Ground-state bootstrap of two coupled Kerr oscillators with two-photon driving

Bosonic modes a and b have, with no cut-off on the number of quanta,
  H = a†²a² + a†a + 0.25(a†² + a²) + b†²b² − b†b − 3(b†² + b²) + 0.5a†b†ab − 2(a†b† + ab).
Bound its lowest eigenvalue E₀ on both sides.

Bounds, including derived ones, are rounded outwards (lower ones down, upper ones up). Widths and growth factors come from the printed numbers, and keep two significant digits.

Means are taken in a ground state, averaged over (a, b) → (−a, −b) and complex conjugation, so they are real. The equations of motion are
  [a, H] = 2a†a² + 0.5b†ab + 0.5a† + a − 2b†
  [b, H] = 0.5a†ab + 2b†b² − 2a† − 6b† − b
Stationarity, ⟨[O, H]⟩ = 0, gives
  O = a²: 4⟨a†a³⟩ + ⟨b†a²b⟩ + 4⟨a²⟩ + ⟨a†a⟩ − 4⟨b†a⟩ + 0.5 = 0
  O = a†b: −1.5⟨a†b†a²⟩ + 1.5⟨b†²ab⟩ − 2⟨a²⟩ − 6.5⟨ab⟩ − 2⟨b†a⟩ + 2⟨b²⟩ = 0
  O = ab: 2.5⟨a†a²b⟩ + 2.5⟨b†ab²⟩ − 2⟨a†a⟩ + 0.5⟨ab⟩ − 5.5⟨b†a⟩ − 2⟨b†b⟩ − 2 = 0
  O = b²: ⟨a†ab²⟩ + 4⟨b†b³⟩ − 4⟨b†a⟩ − 12⟨b†b⟩ − 6 = 0
No operator lowers the ground energy, so ⟨O†[H, O]⟩ ≥ 0:
  O = a: −2⟨a†²a²⟩ − 0.5⟨a†b†ab⟩ − 0.5⟨a²⟩ − ⟨a†a⟩ + 2⟨ab⟩ ≥ 0
  O = a†: 2⟨a†²a²⟩ + 0.5⟨a†b†ab⟩ + 0.5⟨a²⟩ + 5⟨a†a⟩ − 2⟨ab⟩ + 0.5⟨b†b⟩ + 1 ≥ 0
  O = b: −0.5⟨a†b†ab⟩ − 2⟨b†²b²⟩ + 2⟨ab⟩ + 6⟨b²⟩ + ⟨b†b⟩ ≥ 0
  O = b†: 0.5⟨a†b†ab⟩ + 2⟨b†²b²⟩ + 0.5⟨a†a⟩ − 2⟨ab⟩ − 6⟨b²⟩ + 3⟨b†b⟩ − 1 ≥ 0
  O = a†a: −⟨a²⟩ + 2⟨ab⟩ ≥ 0
  O = a†b: 1.5⟨a†²b†a²b⟩ − 1.5⟨a†b†²ab²⟩ + 2⟨a†a²b⟩ + 0.5⟨b†a²b⟩ + 6⟨a†ab²⟩ + 5⟨a†b†ab⟩ − 2⟨b†ab²⟩ − 1.5⟨b†²b²⟩ + 4⟨ab⟩ + 6⟨b²⟩ + 2⟨b†b⟩ ≥ 0

By themselves, squares O†O with O above degree 2 add nothing, since their leading terms can't cancel. They count in the rows that impose both ⟨O†O⟩ ≥ 0 and ⟨O†[H, O]⟩ ≥ 0. The table has the least and greatest ⟨H⟩ that the constraints allow, for all O up to a degree, from exactly checked semidefinite duals. The width between them is relative to 0.301, the best upper bound's gain over the best coherent state, whose energy is about −15.818.

constraints | free moments | lower | upper | width | seconds
squares only | 25 | −16.160 | none | — | 0.03
both, degree 2 | 35 | −16.160 | −7.210 | 30 | 0.07
both, degree 3 | 76 | −16.1219 | −16.092 | 0.099 | 0.5
both, degree 4 | 138 | −16.118731 | −16.11811 | 0.0021 | 4
both, degree 5 | 225 | −16.118713603 | −16.11819 | 0.0017 | 43

A trial state with 30 oscillator states a mode gives E₀ ≤ −16.118713602. With constraints left out at degree 4, each bound's distance from the opposite end of the best interval, [−16.118713603, −16.118713602], grows by the factor in brackets:

restriction | lower | upper
O above degree 2 only annihilates | −16.133 (×820) | −15.965 (×250)
O above degree 2 has at most one creation operator | −16.11942 (×41) | −16.1104 (×14)
no O above degree 2 mixes modes | −16.1251 (×370) | −16.007 (×190)
⟨O†[H, O]⟩ ≥ 0 only to degree 3, stationarity kept | −16.118732 (×1.1) | −16.11810 (×1.0)
⟨O†O⟩ only to degree 3 | −16.11900 (×16) | −16.1176 (×1.8)

With ⟨H⟩ at most the trial state's energy, the constraints bound other means, beside uncertified values.

mean of | certified at degree 4 | an optimum with squares only
a†a | [0.74269, 0.74273] | 0.74
b†b | [3.79404, 3.79406] | 3.84
a†²a² | [0.34531, 0.34534] | 0.34
a†² + a² | [1.04820, 1.04823] | 1.04
a†b + b†a | [3.22285, 3.22293] | 3.24
a†b† + ab | [3.41504, 3.41508] | 3.40
a†b†ab | [3.00895, 3.00903] | 3.00

The best coherent state, rounded to a = 0.8 and b = 1.9, gives E₀ ≤ −15.793. The ratio ⟨a†²a²⟩/⟨a†a⟩² is in [0.6259, 0.6261], so the number distribution is narrower than Poisson's. The covariance of a†a and b†b is positive, in [0.19098, 0.19124].